Bounds on the spin states of a linear bridge between formally t₂g¹ and t₂g⁴ ions

The cluster has eight orbitals and nine electrons, with model parameters in eV:
- ion A: orbitals xz, yz and xy at ε = 0.8; U = 4, J = 0.6
- ligand L: orbitals x and y at ε = −8; U = 4, J = 0.8
- ion B: orbitals xz, yz and xy at ε = −7.8; U = 4, J = 0.6
Each atom has Σ εᵢnᵢ + U Σ nᵢ↑nᵢ↓, plus Kanamori's (U − 5J/2)nᵢnⱼ − 2J Sᵢ·Sⱼ + J(c†ᵢ↑c†ᵢ↓cⱼ↓cⱼ↑ + h.c.) for each pair of its orbitals. The hopping −t Σσ (c†ᵢσ cⱼσ + h.c.) has t = 0.5 for A(xz)–L(x), A(yz)–L(y), B(xz)–L(x) and B(yz)–L(y).

E(S) is this finite model's lowest energy with total spin S, measured from −30.2 eV, the rounded minimum without hopping. Which spin is lowest, and how much of the Hilbert space does a proof need?

Bounds are rounded outwards (lower ones down, upper ones up, after a tiny safety margin that can shift even round values). Unless stated otherwise, differences and percentages come from the printed numbers.

Write n(s) for an atom with n electrons and spin s. The atomic multiplets used below are
- A: 1(1/2) at 0.8; 2(1) at 3.8; 2(0) at 5; 3(3/2) at 9; 3(1/2) at 10.8
- L: 2(1) at −14.4; 2(0) at −12.8 and −11.2; 3(1/2) at −16; 4(0) at −16
- B: 3(1/2) at −15 and −13.8; 4(1) at −15; 4(0) at −13.8; 5(1/2) at −11

Sort the states of spin S into classes by the multiplet on each atom. If a state's parts have lengths xₖ, then ⟨H⟩ ≥ Σ fₖxₖ² − 2Σ τₖₗxₖxₗ, where fₖ is class k's atomic energy and τₖₗ, for l < k, is the norm of the hopping between two classes. So this comparison matrix's lowest eigenvalue bounds E(S) from below. H also conserves the parity of the electron count in each of {A(xz), L(x), B(xz)}, {A(yz), L(y), B(yz)}, A(xy) and B(xy), so each parity sector can have its own matrix, and E(S) is at least the least of their bounds. Numerically a lowest state lies in (odd, odd, odd, even) for S = 1/2 and 3/2. There the matrix has 97 classes for S = 1/2 and 70 classes for S = 3/2, of which the table lists the main ones.

class | A L B | f | τ to earlier rows, S = 1/2 | τ to earlier rows, S = 3/2 | x² at the bound, S = 3/2 | true weight
1 | 1(1/2) 4(0) 4(1) | 0 | – | – | 0.883 | 0.894
2 | 1(1/2) 4(0) 4(0) | 1.2 | – | no such state | – | –
3 | 2(1) 3(1/2) 4(1) | 3 | 0.866 to 1 | 0.866 to 1 | 0.074 | 0.067
4 | 2(1) 4(0) 3(1/2) | 3 | 0.433 to 3 | 0.433 to 3 | 0.002 | 0.0006
5 | 1(1/2) 3(1/2) 5(1/2) | 4 | 0.707 to 1, 0.707 to 2 | 0.707 to 1 | 0.025 | 0.025
6 | 2(0) 3(1/2) 4(1) | 4.2 | 0.500 to 1 | 0.500 to 1 | 0.012 | 0.011
7 | 2(1) 3(1/2) 4(0) | 4.2 | 0.866 to 2, 0.559 to 4 | 0.559 to 4 | 0.0002 | 0.00004
8 | 2(1) 4(0) 3(1/2) | 4.2 | 0.433 to 3, 0.382 to 7 | 0.433 to 3, 0.382 to 7 | 0.0008 | 0.0003
9 | 2(1) 2(1) 5(1/2) | 8.6 | 0.500 to 3, 0.612 to 5, 0.661 to 7 | 0.500 to 3, 0.500 to 5, 0.661 to 7 | 0.0007 | 0.0004
10 | 3(3/2) 2(1) 4(1) | 9.8 | 0.816 to 3 | 0.816 to 3 | 0.0005 | 0.0004
11 | 2(1) 2(0) 5(1/2) | 10.2 | 0.612 to 3, 0.500 to 5, 0.500 to 7 | 0.612 to 3, 0.500 to 5, 0.500 to 7 | 0.0006 | 0.0003
12 | 3(1/2) 2(1) 4(1) | 11.6 | 0.500 to 3, 0.750 to 6 | 0.500 to 3, 0.750 to 6 | 0.0003 | 0.0001
13 | 2(1) 2(0) 5(1/2) | 11.8 | 0.433 to 3, 0.354 to 5, 0.382 to 7 | 0.433 to 3, 0.354 to 5, 0.382 to 7 | 0.0002 | 0.0001
14 | 3(1/2) 2(0) 4(1) | 13.2 | 0.612 to 3, 0.433 to 6 | 0.612 to 3, 0.433 to 6 | 0.0003 | 0.0002
the rest | … | … | … | … | 0.0008 | 0.0003

With their entries unrounded, the whole matrices' lowest eigenvalues are at least −0.4472 and −0.4286. Next, keep all states below a cut in f. Alone they give an upper bound. Keeping their coupling to the rest, whose own block is replaced by floors from its comparison matrix, gives a lower bound. For S = 3/2 the cuts keep 9, 17, 156, 281 and 663 of 1344 states. The last row is a verified diagonalization, and the others took 62 s in all.

method | E(1/2) | E(3/2)
classes by charge alone | ≥ −0.5081 | ≥ −0.4943
classes by multiplet | ≥ −0.5456 | ≥ −0.5083
classes by multiplet and parity | ≥ −0.4472 | ≥ −0.4288
cut at 1 eV | [−0.448, 0.001] | [−0.429, 0.001]
cut at 3 eV | [−0.448, 0.001] | [−0.429, 0.001]
cut at 6 eV | [−0.4310, −0.3911] | [−0.4287, −0.3922]
cut at 10 eV | [−0.4137, −0.4002] | [−0.4151, −0.4011]
cut at 16 eV | [−0.4100, −0.4085] | [−0.4122, −0.4107]
all states | [−0.40989, −0.40988] | [−0.41207, −0.41206]

For S = 3/2 the multiplet bound in the sector shown misses the last row's upper end by 0.01654 eV, or 4.0% of |E(3/2)|, which measures the gain from hopping. Making the true state's couplings between classes all negative accounts for 0.2% of the unrounded slack; that part is interference around loops of classes. Finer classes needn't help: for S = 1/2 and 3/2, splitting the charge classes by multiplet lowers the bound. The ground state is a quartet, as the same diagonalization puts the spins not shown at or above 0.836 eV, and the doublet is 2.17 to 2.19 meV higher. Given its upper bound, the rows down to the cut at 16 eV already exclude the other spin shown. Comparing the bounds by multiplet and parity with each other would wrongly favour S = 1/2.

With every hopping scaled, the bound by multiplet and parity and a Lanczos vector give these brackets.

factor | E(1/2) | E(3/2) | width/|E(3/2)|
0.25 | [−0.02721, −0.02704] | [−0.02714, −0.02705] | 0.33%
0.5 | [−0.1094, −0.1069] | [−0.1083, −0.1070] | 1.2%
1.5 | [−1.106, −0.870] | [−1.077, −0.879] | 23%
2 | [−2.107, −1.452] | [−2.034, −1.473] | 38%